Is there a complete gap above band 6 of a simple cubic lattice with space group Pm3̄n?

An atom in the infinite continuum has H = −∇² + V with

V = (cos 2x + cos 2y + cos 2z) − 2 (cos 2x cos y − cos 2x cos z + cyclic).

Lengths are in units of a/2π and energies of (2πħ/a)²/2m, for a cube of side a. Reciprocal vectors G = (h, j, l) have integer entries, and |G|² = h² + j² + l². Bound Δ = min E₇(k) − max E₆(k), over the whole Brillouin zone of the primitive cell. “+ cyclic” adds the two images, under x → y → z → x, of all the terms before it in its sum.

Bounds are rounded outwards (lower ones down, upper ones up), and squared distances are rounded up. Percentages and bounds on Δ come from the printed numbers, unless marked “before rounding” or “by slope”.

Term by term V ≥ −(1×3 + 2×6) = −15, and subdividing the cell proves V ≥ v = −7.01. Treated as separate oscillators (uncertified), the wells give Δ ≈ 1.1.

well at (in units of π) | per primitive cell | V | curvatures κ | quanta √(2κ) | lowest level
(0, 1/2, 1) | 6 | −7.00 | 8.00, 8.00, 20.0 | 4.00, 4.00, 6.32 | 0.16
(1/2, 1/2, 1/2) | 8 | −3.00 | 4.00, 4.00, 4.00 | 2.83, 2.83, 2.83 | 1.25

Symmetry and time reversal leave 1/48 of the zone, a tetrahedron with corners Γ = (0, 0, 0), X = (1/2, 0, 0), M = (1/2, 1/2, 0) and R = (1/2, 1/2, 1/2), where |k|² ≤ 3/4. Plane waves up to a cutoff give upper bounds. On the rest H(k) ≥ d(G) = (|G| − |k|max)² − 7.01. If every d exceeds 0.5, subtracting Σ V|G⟩⟨G|V/(d − 0.5) over them (Schur) gives a lower matrix, whose levels below 0.5 are lower bounds at every k. Where a coarse search puts the edges, the two matrices give:

G² up to | waves | least d | E₆ at M | E₇ at R
3 | 27 | (√4 − 0.866)² − 7.01 ≈ −5.7 | ≤ 0.723, no lower bound | ≤ 0.546, no lower bound
6 | 81 | (√8 − 0.866)² − 7.01 ≈ −3.2 | ≤ −0.313, no lower bound | ≤ 0.287, no lower bound
10 | 147 | (√11 − 0.866)² − 7.01 ≈ −1.0 | ≤ −0.677, no lower bound | ≤ 0.129, no lower bound
16 | 257 | (√17 − 0.866)² − 7.01 ≈ 3.6 | [−1.080, −0.848] | [−0.046, 0.025]
22 | 461 | (√24 − 0.866)² − 7.01 ≈ 9.3 | [−0.932, −0.906] | [0.0056, 0.0155]

With 461 waves, the symmetry points and corners show that Δ ≤ 0.016 + 0.932 = 0.948:

k | levels for V = 0 | lower bands, roughly | E₆ | E₇
Γ | 0, 1 (×6) | −1.41, −1.02, −1.02, −1.02, −0.98 | [−0.991, −0.978] | [0.404, 0.413]
X | 1/4 (×2), 5/4 (×8) | −1.27, −1.27, −1.01, −1.01, −0.94 | [−0.957, −0.936] | [0.197, 0.204]
M | 1/2 (×4), 3/2 (×8) | −1.21, −1.16, −1.10, −1.10, −1.00 | [−0.932, −0.906] | [0.323, 0.336]
R | 3/4 (×8) | −1.09, −1.08, −1.08, −1.08, −1.08 | [−1.096, −1.077] | [0.005, 0.016]

In between, use that H(k) − |k|² is affine in k. Cut the domain into eight cells and freeze the six lowest states of each centre. Their top Ritz value is at least E₆ and convex in k, so the corners prove E₆ ≤ −0.822:

corners (worst 6 cells) | top Ritz value there
Γ, X, (1/4, 1/4, 0), (1/4, 1/4, 1/4) | −0.845, −0.822, −0.909, −0.873
(1/4, 1/4, 1/4), (1/2, 1/4, 0), M, (1/2, 1/4, 1/4) | −0.888, −0.880, −0.830, −0.940
(1/4, 1/4, 0), (1/2, 1/4, 0), M, (1/4, 1/4, 1/4) | −0.903, −0.889, −0.838, −0.893
(3/8, 3/8, 1/8), (1/2, 1/4, 1/4), M, (1/2, 1/2, 1/4) | −0.916, −0.932, −0.848, −0.936
(1/4, 1/4, 0), X, (1/2, 1/4, 0), (1/4, 1/4, 1/4) | −0.903, −0.850, −0.889, −0.886
(1/4, 1/4, 1/4), X, (1/2, 1/4, 0), (1/2, 1/4, 1/4) | −0.897, −0.853, −0.881, −0.938

For E₇, cut the domain afresh, and in each cell add to the lower matrix a large multiple of the projector on the centre's six lowest states. That has rank six, so the least eigenvalue μ is still at most E₇. For any point c, μ − |k − c|² is concave in k, so its least value at the corners bounds the whole cell. With rounded entries this gives E₇ ≥ −0.001:

corners (worst 6 cells) | μ there | c | squared distance to c | least difference
(7/16, 7/16, 7/16), (1/2, 3/8, 3/8), (1/2, 1/2, 3/8), R | 0.021, 0.045, 0.025, −0.001 | R | 0.012, 0.032, 0.016, 0 | −0.001
(3/8, 3/8, 3/8), (1/2, 3/8, 3/8), (1/2, 1/2, 3/8), (7/16, 7/16, 7/16) | 0.067, 0.047, 0.022, 0.021 | (0.47, 0.47, 0.41) | 0.020, 0.012, 0.004, 0.003 | 0.018
(3/8, 3/8, 3/8), (1/2, 3/8, 3/8), (1/2, 1/2, 1/4), (1/2, 1/2, 3/8) | 0.063, 0.046, 0.087, 0.025 | (1/2, 1/2, 3/8) | 0.032, 0.016, 0.016, 0 | 0.025
(3/8, 3/8, 3/8), (1/2, 1/4, 1/4), (1/2, 1/2, 1/4), (1/2, 3/8, 3/8) | 0.063, 0.156, 0.082, 0.048 | (0.5, 0.38, 0.38) | 0.016, 0.034, 0.032, 0.001 | 0.047
(1/4, 1/4, 1/4), (1/2, 1/4, 1/4), (1/2, 1/2, 1/4), (3/8, 3/8, 3/8) | 0.212, 0.154, 0.073, 0.065 | (0.43, 0.43, 0.32) | 0.070, 0.043, 0.015, 0.010 | 0.055
Γ, X, M, (1/4, 1/4, 1/4) | 0.243, 0.126, 0.205, 0.203 | (0.37, 0.17, 0) | 0.166, 0.046, 0.126, 0.084 | 0.077

Conversely, E₆ ≥ −0.932 at M and E₇ ≤ 0.0155 at R, so Δ ≤ 0.9475. The slack is the distance to that, as a share of its size. Now bisect the worst cell repeatedly, each half keeping its parent's bound if that is better. Here the corner values and distances aren't rounded. For comparison, the last column uses only that √(E + 7.01) has slope at most 1 in k, with at least as many cells.

cells | max E₆ ≤ | min E₇ ≥ | Δ ≥ | slack | time | Δ ≥, by slope
1 + 1 | −0.613 | −0.189 | 0.424 | 55% | 0.3 s | −3.648
8 + 8 | −0.822 | −0.001 | 0.821 | 13% | 2.5 s | −1.393
40 + 8 | −0.892 | −0.001 | 0.891 | 6.0% | 4.4 s | −0.352

So 0.891 ≤ Δ ≤ 0.9475, and the gap is complete. Before rounding, the cutoff's uncertainty in the two levels behind the upper bound makes up 64% of this interval. Discarding the cells whose bounds rule them out puts the minimum within 0.18 of R, up to symmetry. The oscillator estimate is about 1.2 times the gap.

The same proof at other depths gives:

V scaled by | max E₆ | min E₇ | Δ
0.25 | [1.219, 1.222] | [0.705, 0.706] | [−0.517, −0.513]
0.5 | [0.654, 0.675] | [0.564, 0.568] | [−0.111, −0.086]
0.75 | [−0.074, −0.062] | [0.331, 0.334] | [0.393, 0.408]
1 | [−0.932, −0.892] | [−0.001, 0.0155] | [0.891, 0.9475]

The gap opens between 0.5 and 0.75 times this depth.